The curvature of the energy in N for the spin-1/2 XXZ model on a triangle with three tails

The bonds ⟨ij⟩ are 1–2, 1–3, 1–4, 2–3, 2–5, 3–6. H = Σ J [Δ SᵢᶻSⱼᶻ − SᵢˣSⱼˣ − SᵢʸSⱼʸ], in the sector whose total Sᶻ is N below its maximum. With E(N) the lowest eigenvalue, is G = E(N + 1) + E(N − 1) − 2E(N) positive?
  (a) N = 3; J = 4; Δ = 1/2
  (b) N = 3; J = 4; Δ = −1/2

Bounds are rounded outwards (lower ones down, upper ones up). Percentages come from the rounded numbers as printed.

(a) Take N = 2. No off-diagonal element is positive, so by Perron–Frobenius some ground state is nonnegative and has every symmetry. Up to the site permutations (1 2 3)(4 5 6) and (1 2)(4 5), the amplitudes (with their weights) are ψ₁ on ↓↓↑↑↑↑ (3), ψ₂ on ↓↑↑↓↑↑ (3), ψ₃ on ↓↑↑↑↓↑ (6), ψ₄ on ↑↑↑↓↓↑ (3). The weight w counts the configurations that share an amplitude. H is symmetric for the squared norm Σ wψ², and ⟨H⟩ = Σ wψ(Hψ)/Σ wψ². On the amplitudes, H acts as
  (Hψ)₁ = −5ψ₁ − 4ψ₃
  (Hψ)₂ = ψ₂ − 4ψ₃
  (Hψ)₃ = −2ψ₁ − 2ψ₂ − 3ψ₃ − 2ψ₄
  (Hψ)₄ = −4ψ₃ + ψ₄
For any positive ψ, the lowest level is a weighted average of the entry-by-entry ratios Hψ/ψ, as the overlap of ψ with that nonnegative ground state shows. So the least ratio is a lower bound (Barta), while ⟨H⟩ is an upper bound. ψ = (35, 11, 24, 11) gives Hψ = (−271, −85, −186, −85), with ratios of about −7.74, −7.73, −7.75, −7.73. The least gives E(2) ≥ −31/4 = −7.75, and ⟨H⟩ = (−28455 − 2805 − 26784 − 2805)/(3675 + 363 + 3456 + 363) = −6761/873 ≤ −7.7445.

Take N = 3. The amplitudes (with their weights) are ψ₁ on ↓↓↓↑↑↑ (1), ψ₂ on ↓↓↑↓↑↑ (6), ψ₃ on ↓↓↑↑↑↓ (3), ψ₄ on ↓↑↑↓↓↑ (6), ψ₅ on ↓↑↑↑↓↓ (3), ψ₆ on ↑↑↑↓↓↓ (1). Now
  (Hψ)₁ = −6ψ₃
  (Hψ)₂ = −2ψ₂ − 2ψ₃ − 2ψ₄
  (Hψ)₃ = −2ψ₁ − 4ψ₂ − 2ψ₃ − 4ψ₅
  (Hψ)₄ = −2ψ₂ − 2ψ₄ − 2ψ₅
  (Hψ)₅ = −4ψ₃ − 4ψ₄ − 2ψ₅ − 2ψ₆
  (Hψ)₆ = −6ψ₅
ψ = (25, 15, 37, 15, 37, 25) gives Hψ = (−222, −134, −332, −134, −332, −222), with ratios of about −8.88, −8.93, −8.97, −8.93, −8.97, −8.88. The least gives E(3) ≥ −332/37 ≥ −8.9730, and ⟨H⟩ = (−5550 − 12060 − 36852 − 12060 − 36852 − 5550)/(625 + 1350 + 4107 + 1350 + 4107 + 625) ≤ −8.9546.

Take N = 4. The amplitudes (with their weights) are ψ₁ on ↓↓↓↓↑↑ (3), ψ₂ on ↓↓↑↓↓↑ (3), ψ₃ on ↓↓↑↓↑↓ (6), ψ₄ on ↓↑↑↓↓↓ (3). Now
  (Hψ)₁ = ψ₁ − 4ψ₃
  (Hψ)₂ = ψ₂ − 4ψ₃
  (Hψ)₃ = −2ψ₁ − 2ψ₂ − 3ψ₃ − 2ψ₄
  (Hψ)₄ = −4ψ₃ − 5ψ₄
ψ = (11, 11, 24, 35) gives Hψ = (−85, −85, −186, −271), with ratios of about −7.73, −7.73, −7.75, −7.74. The least gives E(4) ≥ −31/4 = −7.75, and ⟨H⟩ = (−2805 − 2805 − 26784 − 28455)/(363 + 363 + 3456 + 3675) = −6761/873 ≤ −7.7445.

Hence G ≥ −7.75 − 7.75 − 2·(−8.9546) = 2.4092 and G ≤ −7.7445 − 7.7445 − 2·(−8.973) = 2.457, a range of 2.0% of the uncertified numerical value 2.420. So G > 0, and at any chemical potential μ strictly between −1.2046 and 1.2046, E − μN is lower at N = 3 than at 2 or 4.

(b) Take N = 2. Up to the site permutations (1 2 3)(4 5 6) and (1 2)(4 5), the amplitudes (with their weights) are ψ₁ on ↓↓↑↑↑↑ (3), ψ₂ on ↓↑↑↓↑↑ (3), ψ₃ on ↓↑↑↑↓↑ (6), ψ₄ on ↑↑↑↓↓↑ (3). Now
  (Hψ)₁ = −3ψ₁ − 4ψ₃
  (Hψ)₂ = −ψ₂ − 4ψ₃
  (Hψ)₃ = −2ψ₁ − 2ψ₂ − ψ₃ − 2ψ₄
  (Hψ)₄ = −4ψ₃ − ψ₄
ψ = (19, 12, 16, 12) gives Hψ = (−121, −76, −102, −76), with ratios of about −6.37, −6.33, −6.375, −6.33. The least gives E(2) ≥ −51/8 = −6.375, and ⟨H⟩ = (−6897 − 2736 − 9792 − 2736)/(1083 + 432 + 1536 + 432) = −7387/1161 ≤ −6.3626.

Take N = 3. The amplitudes (with their weights) are ψ₁ on ↓↓↓↑↑↑ (1), ψ₂ on ↓↓↑↓↑↑ (6), ψ₃ on ↓↓↑↑↑↓ (3), ψ₄ on ↓↑↑↓↓↑ (6), ψ₅ on ↓↑↑↑↓↓ (3), ψ₆ on ↑↑↑↓↓↓ (1). Now
  (Hψ)₁ = −6ψ₃
  (Hψ)₂ = −2ψ₂ − 2ψ₃ − 2ψ₄
  (Hψ)₃ = −2ψ₁ − 4ψ₂ + 2ψ₃ − 4ψ₅
  (Hψ)₄ = −2ψ₂ − 2ψ₄ − 2ψ₅
  (Hψ)₅ = −4ψ₃ − 4ψ₄ + 2ψ₅ − 2ψ₆
  (Hψ)₆ = −6ψ₅
ψ = (27, 22, 30, 22, 30, 27) gives Hψ = (−180, −148, −202, −148, −202, −180), with ratios of about −6.67, −6.73, −6.73, −6.73, −6.73, −6.67. The least gives E(3) ≥ −101/15 ≥ −6.7334, and ⟨H⟩ = (−4860 − 19536 − 18180 − 19536 − 18180 − 4860)/(729 + 2904 + 2700 + 2904 + 2700 + 729) ≤ −6.7228.

Take N = 4. The amplitudes (with their weights) are ψ₁ on ↓↓↓↓↑↑ (3), ψ₂ on ↓↓↑↓↓↑ (3), ψ₃ on ↓↓↑↓↑↓ (6), ψ₄ on ↓↑↑↓↓↓ (3). Now
  (Hψ)₁ = −ψ₁ − 4ψ₃
  (Hψ)₂ = −ψ₂ − 4ψ₃
  (Hψ)₃ = −2ψ₁ − 2ψ₂ − ψ₃ − 2ψ₄
  (Hψ)₄ = −4ψ₃ − 3ψ₄
ψ = (12, 12, 16, 19) gives Hψ = (−76, −76, −102, −121), with ratios of about −6.33, −6.33, −6.375, −6.37. The least gives E(4) ≥ −51/8 = −6.375, and ⟨H⟩ = (−2736 − 2736 − 9792 − 6897)/(432 + 432 + 1536 + 1083) = −7387/1161 ≤ −6.3626.

Hence G ≥ −6.375 − 6.375 − 2·(−6.7228) = 0.6956 and G ≤ −6.3626 − 6.3626 − 2·(−6.7334) = 0.7416, a range of 6.4% of the numerical value 0.721. So G > 0, and at any chemical potential μ strictly between −0.3478 and 0.3478, E − μN is lower at N = 3 than at 2 or 4.